Bosons in a Landau level at ν = 4 with V₀, V₂ and V₄ repulsion: bounds in the thermodynamic limit

Bosons are restricted to a Landau level of the infinite plane, at filling ν = 4. Pairs of relative angular momentum m have the energies V₀ = 1, V₂ = 0.5 and V₄ = 0.5, and the others none. The magnetic length is 1. Bound e, the least energy per particle of a translation-invariant state.

Bounds are rounded outwards (lower ones down, upper ones up). Gaps come from the printed numbers.

Uncorrelated bosons have e₀ = 2ν Σ V_m = 16. A condensate with one vortex per cell has e = ν Σ_G u(G) over the reciprocal lattice, with u = Σ V_m L_m(G²) exp(−G²/2) = (2 − 3 G² + (7/4) G⁴ − (1/3) G⁶ + (1/48) G⁸) exp(−G²/2). Averaged over translations, these bound e from above. Each u is taken at the unrounded G, and r collects the further shells and the rounding.
Triangular, G ≈ 0, 2.69, 4.67, 5.39: 4·[2 + 6·0.0738 + 6·0.0376 + 6·0.00400 + r] ≤ 10.770, with r ≈ 4×10⁻⁵.
Square, G ≈ 0, 2.51, 3.54, 5.01: 4·[2 + 4·0.0875 + 4·0.184 + 4·0.0141 + r] ≤ 12.631, with r ≈ 0.0152.

The pair projector on m has the Fourier transform 4π L_m(q²) exp(−q²/2), with Laguerre's L_m. A positive-definite interaction costs at least its Hartree energy less its self-energy, which for that projector is ν − (−1)^m per particle. Pairs with odd m don't occur, so their energies can be changed freely, and the others can be lowered. So use any pair energies w_m with w_m ≤ V_m for even m and P(x) = Σ w_m L_m(x) ≥ 0 for x = q² ≥ 0. Then e ≥ 3 Σ_even w_m + 5 Σ_odd w_m.
With w₀, …, w₃ = 1, 0.36, 0.5, 0, Σ w_m L_m(x) = 1.86 − 1.36 x + 0.5 x²/2!. An exact root count shows P ≥ 0, with a local minimum of 0.010 at q ≈ 1.65. So e ≥ 3·1.5 + 5·0.36 ≥ 6.300.
With w₀, …, w₇ = 1, 0.51, 0.5, 0.3, 0.28, 0.1, 0, −0.01, Σ w_m L_m(x) = 2.68 − 3.96 x + 3.87 x²/2! − 2.07 x³/3! + 0.43 x⁴/4! + 0.11 x⁵/5! − 0.07 x⁶/6! + 0.01 x⁷/7!. An exact root count shows P ≥ 0, with local minima of 0.0055 at q ≈ 1.30, 0.038 at q ≈ 2.69 and 13 at q ≈ 4.84. So e ≥ 3·1.78 + 5·0.9 ≥ 9.840.

The table gives nearly the best such bound, with w_m to six places, as more m are used, so its rows are separate certificates that can beat the more coarsely rounded working above. It also describes the dual optimum (uncertified): the rings where P = 0, which carry all its structure factor, and its pairs per particle in each channel, which would be 8 without correlations.
m ≤ | e ≥ | gap | first rings, q | pairs, m = 0, 2, … | time
1 | 3.000 | 149% | – | 3.00 | 0.1 s
3 | 6.330 | 85% | 1.65 | 5.88, 0.89 | 0.2 s
5 | 9.161 | 31% | 1.35, 2.79 | 6.57, 5.19, 0 | 0.3 s
7 | 9.880 | 17% | 1.30, 2.69, 4.79 | 5.57, 8.61, 0, 19.9 | 0.3 s
9 | 9.880 | 17% | 1.30, 2.69, 4.79 | 5.57, 8.62, 0, 19.9 | 0.2 s
13 | 9.906 | 17% | 1.30, 2.69, 4.68 | 5.45, 8.91, 0, 19.3 | 0.3 s
21 | 9.918 | 16% | 1.30, 2.69, 4.59 | 5.43, 8.97, 0, 19.1 | 0.4 s
33 | 9.918 | 16% | 1.30, 2.69, 4.57 | 5.39, 9.07, 0, 19.1 | 1 s
So 9.918 ≤ e ≤ 10.770, with the lower bound from the row m ≤ 21, whose own certificate isn't printed. Gaps are shares of e₀ − 10.770 = 5.23, and include the trial state's error.

Other fillings, with m ≤ 21:
ν | e ≥ | e ≤ | best state tried
2/3 | 0.967 | 1.795 | triangular
3/2 | 3.194 | 4.039 | triangular
3 | 7.227 | 8.078 | triangular
6 | 15.300 | 16.155 | triangular
20 | 52.993 | 53.849 | triangular